Anticommuting sets for a compass model in a field on an infinite two-leg ladder

Each site has a spin ½ with Pauli matrices X, Y, Z, and a string is a product of these. H is the sum of h over all shifts of the site numbers by multiples of 2. Enclose the ground-state energy per cell, e₀, for
  (a) h = −X₁X₂ + Z₁Z₃ + Z₂Z₄ − X₁ − X₂
  (b) h = −2X₁X₂ − 2Z₁Z₃ − 2Z₂Z₄ − Y₁ − Y₂
  (c) h = 2X₁X₂ + 4Z₁Z₃ + 4Z₂Z₄ − X₁ − X₂

Bounds are rounded outwards (lower ones down, upper ones up). Percentages come from the rounded numbers as printed.

(a) Giving each term its own lowest eigenvalue, e₀ ≥ −5. After averaging the state over shifts, a string and its shifts have the same mean. These terms anticommute:
  X₁X₂ with Z₁Z₃, Z₂Z₄
  Z₁Z₃ with X₁, X₃X₄, X₃
  Z₂Z₄ with X₂, X₃X₄, X₄
A sum Σ aP of mutually anticommuting strings squares to Σ a², so it is at least −√(Σ a²). Splitting the terms into such groups,
  −X₂ + Z₂Z₄ ≥ −√(1 + 1) = −√2
  −X₁X₂ + Z₁Z₃ ≥ −√(1 + 1) = −√2
  −X₁ ≥ −1
and e₀ ≥ −1 − 2√2 ≥ −3.8285.

Putting a = ⟨P⟩ gives Σ⟨P⟩² ≤ 1 on any such set. These inequalities can be added with weights, even where the sets overlap. The weighted sets
  1 × {X₁X₂, Z₁Z₃}
  2 × {Z₁Z₃, X₁}
  1 × {X₁X₂, Z₂Z₄}
  2 × {Z₂Z₄, X₂}
add up to 2⟨X₁X₂⟩² + 3⟨Z₁Z₃⟩² + 3⟨Z₂Z₄⟩² + 2⟨X₁⟩² + 2⟨X₂⟩² ≤ 6. By Cauchy–Schwarz, with each squared coupling divided by its coefficient in that sum,
  ⟨h⟩² ≤ 6·(1/2 + 1/3 + 1/3 + 1/2 + 1/2) = 13,
so e₀ ≥ −√13 ≥ −3.6056.

For an upper bound, start from the state with X₁ = X₂ = X₃ = X₄ = 1, repeated every four sites. With c = cos θ and s = sin θ, U = exp(iθG/2) has U†PU = cP + i·sPG if P anticommutes with G. Apply U, with all its repeats, in turn for
  G = Z₃Y₅, c₁ = 24/25, s₁ = −7/25
  G = Z₄Y₆, c₂ = 24/25, s₂ = −7/25
  G = Z₂Y₄, c₃ = 24/25, s₃ = −7/25
Only products of the fixed strings have nonzero means in the starting state, so ⟨X₁X₂⟩ = ⟨X₃X₄⟩ = c₁c₂c₃ = 13824/15625, ⟨Z₁Z₃⟩ = 0, ⟨Z₂Z₄⟩ = c₂s₃ = −168/625, ⟨X₁⟩ = ⟨X₃⟩ = c₁ = 24/25, ⟨X₂⟩ = ⟨X₄⟩ = c₂c₃ = 576/625, ⟨Z₃Z₅⟩ = s₁ = −7/25, ⟨Z₄Z₆⟩ = s₂c₃ = −168/625. The terms of h and of its shift by 2 give e₀ ≤ [−13824/15625 − 168/625 − 24/25 − 576/625 − 13824/15625 − 7/25 − 168/625 − 24/25 − 576/625]/2 ≤ −3.1751.

Hence −3.6056 ≤ e₀ ≤ −3.1751, a gap of 14% of the trial energy's depth below the spectrum's mean (at 0). A ring of 12 sites gives −3.265 (uncertified).

(b) Term by term, e₀ ≥ −8. These terms anticommute:
  X₁X₂ with Z₁Z₃, Z₂Z₄, Y₁, Y₂
  Z₁Z₃ with Y₁, X₃X₄, Y₃
  Z₂Z₄ with Y₂, X₃X₄, Y₄
Grouping the terms,
  −Y₁ − 2X₁X₂ − 2Z₁Z₃ ≥ −√(1 + 4 + 4) = −3
  −Y₂ − 2Z₂Z₄ ≥ −√(1 + 4) = −√5
and e₀ ≥ −3 − √5 ≥ −5.2361.

The weighted sets
  1 × {X₁X₂, Z₁Z₃, Y₁}
  1 × {X₁X₂, Z₂Z₄, Y₂}
add up to 2⟨X₁X₂⟩² + ⟨Z₁Z₃⟩² + ⟨Z₂Z₄⟩² + ⟨Y₁⟩² + ⟨Y₂⟩² ≤ 2. By Cauchy–Schwarz,
  ⟨h⟩² ≤ 2·(4/2 + 4 + 4 + 1 + 1) = 24,
so e₀ ≥ −2√6 ≥ −4.8990.

For an upper bound, take the state (unnormalized, with Z = 1 on ↑), repeated every two sites:
  −i|↑↑⟩ + 7|↑↓⟩ + |↓↑⟩ + i|↓↓⟩ on sites 1 and 2, with ⟨Y₁⟩ = ⟨Y₂⟩ = 4/13, ⟨Z₁⟩ = 12/13, ⟨Z₂⟩ = −12/13, ⟨X₁X₂⟩ = 3/13
A term's mean is the product of its parts' means in the blocks. This gives ⟨h⟩ = −2·(3/13) − 2·(12/13)·(12/13) − 2·(−12/13)·(−12/13) − 4/13 − 4/13 = −758/169 ≤ −4.4852.

Hence −4.8990 ≤ e₀ ≤ −4.4852, a gap of 9.2% of the trial energy's depth below the spectrum's mean (at 0). A ring of 12 sites gives −4.523.

(c) Term by term, e₀ ≥ −12. These terms anticommute:
  X₁X₂ with Z₁Z₃, Z₂Z₄
  Z₁Z₃ with X₁, X₃X₄, X₃
  Z₂Z₄ with X₂, X₃X₄, X₄
Grouping the terms,
  −X₂ + 4Z₂Z₄ ≥ −√(1 + 16) = −√17
  2X₁X₂ + 4Z₁Z₃ ≥ −√(4 + 16) = −2√5
  −X₁ ≥ −1
and e₀ ≥ −1 − 2√5 − √17 ≥ −9.5953.

The weighted sets
  1 × {X₁X₂, Z₁Z₃}
  1 × {Z₁Z₃, X₁}
  1 × {X₁X₂, Z₂Z₄}
  1 × {Z₂Z₄, X₂}
add up to 2⟨X₁X₂⟩² + 2⟨Z₁Z₃⟩² + 2⟨Z₂Z₄⟩² + ⟨X₁⟩² + ⟨X₂⟩² ≤ 4. By Cauchy–Schwarz,
  ⟨h⟩² ≤ 4·(4/2 + 16/2 + 16/2 + 1 + 1) = 80,
so e₀ ≥ −4√5 ≥ −8.9443.

For an upper bound, take the uniform mixture with Z₁Z₃ = Z₂Z₄ = −1, repeated every two sites. Only products of the fixed strings have nonzero means, so ⟨X₁X₂⟩ = ⟨X₁⟩ = ⟨X₂⟩ = 0. This gives ⟨h⟩ = 4·(−1) + 4·(−1) = −8.

Hence −8.9443 ≤ e₀ ≤ −8, a gap of 12% of the trial energy's depth below the spectrum's mean (at 0). A ring of 12 sites gives −8.223.